Delsarte–Yudin and Cohn–Woo three-point bounds for 37 particles on the sphere S³ with the Riesz repulsion 1/r²

N = 37 classical particles lie on the unit sphere in ℝ⁴, and r is the chord between two. The energy E sums 1/r² over all 666 pairs, and E₀ is its minimum.

Bounds are rounded outwards (lower ones down, upper ones up) after allowing for numerical error, which can move even a round value. The percentages that pairs and triples leave or close come from the printed bounds, and shares of the slack are rounded so that they add up.

With t = x·y = 1 − r²/2, a pair has f(t) = 1/(2 − 2t). The zonal polynomials of S³ are P₁ = t, P₂ = (4t² − 1)/3, P₃ = 2t³ − t, P₄ = (16t⁴ − 12t² + 1)/5, P₅ = (16t⁵ − 16t³ + 3t)/3, P₆ = (64t⁶ − 80t⁴ + 24t² − 1)/7, P₇ = 16t⁷ − 24t⁵ + 10t³ − t, … By the addition theorem, each structure factor S_k = 1 + (2/37) Σ_pairs P_k(t) is a sum of squares. For h = Σ c_k P_k,
E = 684.5 c₀ − 18.5 h(1) + Σ_pairs (f − h) + 18.5 Σ_(k≥1) c_k S_k,
so E₀ ≥ 684.5 c₀ − 18.5 h(1) if h ≤ f and c₁, c₂, … ≥ 0.

Where should h touch f? The uniform moments are ⟨t^j⟩ = 0, 1/4, 0, 1/8, 0, 5/64, 0, … If S₁ to S_m vanished, a particle's 36 partners would have Σ t^j = 37⟨t^j⟩ − 1 = −1, 33/4, −1, 29/8, −1, 121/64, −1, … up to j = m. Rule m, the Gauss or Radau quadrature for these sums, puts w partners at each root t of a polynomial. As f's derivatives are nonnegative, its Hermite interpolant there is an h ≤ f. Each has c_k ≥ 0, and proves E₀ ≥ 18.5 Σ w f. The last column is the rule's own 1 + Σ w P_(m+1)(t), which no real configuration can make negative. All entries are calculated from the unrounded t and w.
m | polynomial | t (w) | f(t) | lower bound | S_(m+1)
1 | 36t + 1 | −1/36 (36) | 0.4865 | 323 | −11
2 | (t + 1)(140t − 29) | −1 (7.01), 0.207 (28.99) | 0.2500, 0.6306 | 370.6 | −11
3 | 128t² + 12t − 29 | −0.525 (17.28), 0.431 (18.72) | 0.3278, 0.8794 | 409.3 | −5.3
4 | (t + 1)(174t² − 34t − 29) | −1 (2.38), −0.322 (19.08), 0.517 (14.54) | 0.2500, 0.3782, 1.036 | 423.2 | −4.8
5 | 46t³ + 12t² − 19t − 2 | −0.740 (7.85), −0.101 (16.92), 0.580 (11.24) | 0.2874, 0.4540, 1.191 | 431.37 | −1.6
6 | (t + 1)(272t³ + 18t² − 102t − 3) | −1 (0.84), −0.632 (9.32), −0.029 (15.46), 0.595 (10.39) | 0.2500, 0.3064, 0.4858, 1.235 | 432.86 | 1.0
At m = 7, 112t⁴ + 160t³ − 24t² − 60t − 3 has a root outside (−1, 1). Rule 6 has S₈ = 6.0, S₉ = −0.80, S₁₀ = −0.73, S₁₁ = 0.49, S₁₂ = 1.7. Imposing S_k ≥ 0 up to k = 22 gives 433.12.

For an explicit h of degree 6, round the nodes to −1, −0.6, −0.6, 0, 0, 0.6, 0.6 (doubled where h is tangent). Calculated unrounded and shown to 5 decimals, f's divided differences are
order 0: 0.25, 0.3125, 0.3125, 0.5, 0.5, 1.25, 1.25
order 1: 0.15625, 0.19531, 0.3125, 0.5, 1.25, 3.125
order 2: 0.09766, 0.19531, 0.3125, 1.25, 3.125
order 3: 0.09766, 0.19531, 0.78125, 3.125
order 4: 0.09766, 0.48828, 1.95313
order 5: 0.24414, 1.2207
order 6: 0.61035
h = 0.25 + 0.15625(t + 1) + 0.09766(t + 1)(t + 0.6) + 0.09766(t + 1)(t + 0.6)² + 0.09766(t + 1)(t + 0.6)²t + 0.24414(t + 1)(t + 0.6)²t² + 0.61035(t + 1)(t + 0.6)²t²(t − 0.6)
= 0.5 + 0.5t + 0.4209t² + 0.3418t³ + 0.78125t⁴ + 1.2207t⁵ + 0.61035t⁶
= 0.75056 + 1.05237 P₁ + 1.01262 P₂ + 0.78125 P₃ + 0.48256 P₄ + 0.22888 P₅ + 0.06676 P₆.
Here f − h = (t + 1)(t + 0.6)²t²(t − 0.6)² f⁽⁷⁾(ξ)/5040 ≥ 0, h(1) = 4.375 and E₀ ≥ 432.8.

Could real particles follow rule 6? Call its shells A, B, C, D. The polynomials ℓ_a = Σ ℓ_ak P_k that are 1 on shell a and 0 on the others are −0.0097 − 0.2194 P₁ − 0.0871 P₂ − 0.8774 P₃, 0.3347 − 0.3058 P₁ + 1.1966 P₂ + 1.8372 P₃, 0.32 − 0.4401 P₁ − 2.129 P₂ − 1.3689 P₃, 0.355 + 0.9653 P₁ + 1.0194 P₂ + 0.4091 P₃. Sums of their products would be uniform averages, so a pair in shell c, at t, would carry 37 Σ ℓ_ak ℓ_bk P_k(t)/n_k − ℓ_a(1)δ_bc − ℓ_b(1)δ_ac triangles with the other sides a and b, where n_k = 1, 4, 9, 16 counts harmonics. The table uses the unrounded t and ℓ, and takes each triangle on one of its sides.
ab on c | Gram determinant | count
AA on A | −4 | 0.196
AB on A | −2.663 | −0.504
AC on A | −1.06 | 0.595
AD on A | −0.164 | −0.452
BB on A | −1.597 | 1.362
BC on A | −0.437 | −1.94
BD on A | −0.001 | 10.404
CC on A | −0.003 | 16.296
CD on A | −0.32 | 0.505
DD on A | −1.417 | −0.072
BB on B | −0.703 | −0.361
BC on B | 0.177 | 3.968
BD on B | 0.322 | 4.593
CC on B | 0.598 | 6.917
CD on B | 0.268 | 4.744
DD on B | −0.555 | 0.115
CC on C | 0.997 | 4.908
CD on C | 0.645 | 4.495
DD on C | 0.27 | 3.002
DD on D | 0.359 | 4.82
The count is negative for AB on A, AD on A, BC on A, DD on A and BB on B. The count is positive, although a negative determinant forbids the triangle, for AA on A, AC on A, BB on A, BD on A, CC on A, CD on A and DD on B.

For three distinct particles x, y, z let u = x·y, v = x·z, p = y·z − uv and q = (1 − u²)(1 − v²). The zonal polynomials of the azimuths about x become Q₀ = 1, Q₁ = p, Q₂ = (3p² − q)/2, Q₃ = (5p³ − 3pq)/2, Q₄ = (35p⁴ − 30p²q + 3q²)/8, Q₅ = (63p⁵ − 70p³q + 15pq²)/8, … Averaged over triples, M_k[i, j] = 35⟨u^i v^j Q_k⟩ + ⟨u^(i+j) (1 − u²)^k⟩ is positive semidefinite, by the same addition theorem, and the Gram determinant requires q ≥ p². A semidefinite program adds this up to total degree D, and interval arithmetic verifies its bound.
D | moments | nearest shells t (w) with w > 0.06, uncertified | lower bound | seconds
12 | 101 | …, −0.66 (7.8), −0.45 (0.2), −0.25 (5.2), 0.03 (11.8), 0.6 (10.1) | no gain | 1.3
14 | 146 | …, −0.29 (3.9), −0.02 (9.8), 0.11 (3.4), 0.59 (6.1), 0.62 (4) | 433.256 | 2.4
16 | 203 | …, −0.48 (2.5), −0.19 (6.2), 0.06 (9.9), 0.39 (0.4), 0.6 (9.7) | 433.459 | 24

The best of 1000 numerical descents has, numerically, 9 kinds of site, with t from −0.998 to 0.674. Its verified energy gives 433.459 ≤ E₀ ≤ 434.195. Random positions average 666.0, so the correlation energy (the amount that the upper bound saves) is 231.8. Pairs alone leave 0.46% of the correlation energy. Triples close 0% of that at D = 12, 12.7% at D = 14 and 31.5% at D = 16, leaving 0.32%.

At D = 16 the gain over pairs (uncertified) falls to 93% without M₀, 30% without M₁, 55% without M₂, 42% without M₃, 89% without M₄ and 91% without M₅. It stays above 95% without q ≥ p². These tests don't cover the other constraints. S₁ to S₁₀ are 0, 0.00092, 0, 0.0012, 0, 0.058, 1.8, 3.9, 0.59, 0 in the relaxed optimum (where 0 means under 10⁻⁴) and 5.3×10⁻⁷, 0.00045, 0.00071, 0.0064, 0.00072, 0.094, 2.3, 2.9, 0.72, 0.21 in the trial. On the trial, the certificate's slack comes from penalized triangles (60%), M₂ (9%), M₃ (8%), M₄ (7%), the S_k (7%) and smaller terms (9%). No pair's slack can exceed the gap, so interval bounds on it show that a ground state has every r ≥ 0.4.